Cutting a C₁₂H₁₀ hydrocarbon with one square and one heptagon into fragments: lower bounds in the Hubbard model

The molecule is C₁₂H₁₀, with the SMILES C=C1C=CC=C(C2=CC=C2)C=C1. Its 12 carbons, numbered in that order, have one π orbital each, and the 13 bonds are 1–2–…–10, 11–12, 2–12, 6–11 and 7–10. The Hamiltonian is H = −Σ tᵢⱼhᵢⱼ + U Σ nᵢ↑nᵢ↓, where hᵢⱼ = Σσ (c†ᵢσ cⱼσ + h.c.) hops along a bond. The hopping tᵢⱼ is 1.1 on 1–2, 3–4, 5–6 and 11–12, 0.9 on 2–3, 2–12, 4–5, 6–7 and 6–11, and 1 on the other bonds, with U = 3.

We bound E₀, the lowest energy of this finite lattice model with 12 π electrons, using interacting pieces of at most seven atoms.

Bounds are rounded outwards (lower ones down, upper ones up), unless marked “about”. Gaps and percentages come from the printed numbers.

From above, the best determinant found, which breaks spin symmetry with |n↑ − n↓| up to 0.74, gives −7.108 and a Lanczos vector of spin 0 over 853,776 determinants gives E₀ ≤ −8.425, with a hopping energy of −12.8. For a lower bound, put xᵢ = nᵢ − 1 and qᵢ = xᵢ²/2. Since Σxᵢ = 0, the on-site terms equal 3Σqᵢ, and any multiple μΣxᵢ can be subtracted. If H is cut into pieces, E₀ is at least the sum of their lowest eigenvalues, each taken over all electron numbers N and spins S (Anderson's bound).

Start with the squares and heptagons with linking pieces. A linking piece is a bond that those rings miss, with its neighbours if that makes at most six. Each term is shared equally among those of the four pieces that contain it. Here μ = 0.

piece | how many | N, S | energy ≥
−1.1h₁₂ − 0.45(h₂₃ + h₂,₁₂) + 3q₁ + 1.5(q₂ + q₃ + q₁₂) | 1 | 4, 1 | −1.5687
−0.45(h₂₃ + h₂,₁₂ + h₆,₁₁) − 1.1(h₃₄ + h₁₁,₁₂) − 0.9h₄₅ − 0.55h₅₆ + 1.5(q₂ + q₃ + q₅ + q₆ + q₁₁ + q₁₂) + 3q₄ | 1 | 7, 1/2 | −4.2143
−0.55h₅₆ − 0.9h₆₇ − 0.45h₆,₁₁ − 0.5(h₇₈ + h₇,₁₀) + 1.5(q₅ + q₆ + q₇ + q₈ + q₁₀ + q₁₁) | 1 | 6, 0 | −2.0416
−(1/2)(h₇₈ + h₇,₁₀) − (h₈₉ + h₉,₁₀) + (3/2)(q₇ + q₈ + q₁₀) + 3q₉ | 1 | 4, 0 | −2.0664

So E₀ ≥ −1.5687 − 4.2143 − 2.0416 − 2.0664 = −9.8910. The pieces' ground states disagree: ⟨h₆,₁₁⟩ is 0.45 in {2, 3, 4, 5, 6, 11, 12} but 0.80 in {5, 6, 7, 8, 10, 11} (the symmetry-averaged trial state has 0.62), and ⟨q₁₂⟩ is 0.028 in {1, 2, 3, 12} but 0.178 in {2, 3, 4, 5, 6, 11, 12} (the trial state has 0.132). Moving a little of a term to the piece where it contributes the higher energy raises the sum.

The next table tunes the shares, then adds a free-electron piece that spans the whole graph (its minimum is −Σ|one-electron levels|), and then lets overlapping pieces trade terms Sᵢ·Sⱼ, xᵢxⱼ and longer hops that cancel in the sum. Each entry has its own tuned μ. A piece that lies inside a larger one is dropped.

pieces | how many | atoms in each | equal | tuned | free piece | trades | gap/hopping energy | seconds
bonds | 13 | 2 | −18.350 | −18.325 | −12.667 | −12.667 | 33% | 1.3
stars (an atom and its neighbours) | 11 | 3–4 | −11.517 | −10.289 | −10.036 | −9.952 | 12% | 2.8
connected triples | 17 | 3 | −12.525 | −11.390 | −10.692 | −10.647 | 17% | 3.4
squares and heptagons with linking pieces | 4 | 4–7 | −9.891 | −8.918 | −8.918 | −8.804 | 3.0% | 55
connected sets of four | 21 | 4 | −12.206 | −9.414 | −9.414 | −9.019 | 4.6% | 12
bonds with all their neighbours | 9 | 4–6 | −10.555 | −9.108 | −9.108 | −8.804 | 3.0% | 22

For the squares and heptagons with linking pieces, the three steps remove 66%, 0% and 8% of the equal shares' gap. Without the free piece, the tuned bonds do worse than simply dropping U, which gives about −14.78.

Here is a whole certificate on the squares and heptagons with linking pieces, with the shares from the column “tuned” rounded. Here μ = 0.19. A piece's slack is its mean in the trial state less its bound.

piece | copies | N, S | energy ≥ | slack
−1.1h₁₂ − 0.48h₂₃ − 0.41h₂,₁₂ + 3q₁ + 3.06q₂ − 0.19x₁ − 0.12x₂ | 1 | tie, 3 to 5 electrons | −1.446 | 0.040
−0.42h₂₃ − 0.49h₂,₁₂ − 1.1(h₃₄ + h₁₁,₁₂) − 0.9h₄₅ − 0.45h₅₆ − 0.6h₆,₁₁ − 0.06q₂ + 3(q₃ + q₄ + q₁₂) + 2.29q₅ + 0.37q₆ + 3.04q₁₁ − 0.07x₂ − 0.19(x₃ + x₄ + x₁₁ + x₁₂) − 0.22x₅ − 0.24x₆ | 1 | 7, 1/2 | −3.648 | 0.130
−0.65h₅₆ − 0.9h₆₇ − 0.3h₆,₁₁ − 0.31(h₇₈ + h₇,₁₀) + 0.71q₅ + 2.63q₆ + 3.42q₇ + 0.15(q₈ + q₁₀) − 0.04q₁₁ + 0.03x₅ + 0.05x₆ − 0.11x₇ − 0.03(x₈ + x₁₀) | 1 | 5, 1/2 | −1.596 | 0.276
−0.69(h₇₈ + h₇,₁₀) − (h₈₉ + h₉,₁₀) − 0.42q₇ + 2.85(q₈ + q₁₀) + 3q₉ − 0.08x₇ − 0.16(x₈ + x₁₀) − 0.19x₉ | 1 | 4, 0 | −2.236 | 0.055

So E₀ ≥ −1.446 − 3.648 − 1.596 − 2.236 = −8.926. The slacks add up to 0.501, which is this certificate's gap, and 55% of that lies in the piece on {5, 6, 7, 8, 10, 11}. The best entry in the table of all the cuts gives −8.804 ≤ E₀ ≤ −8.425.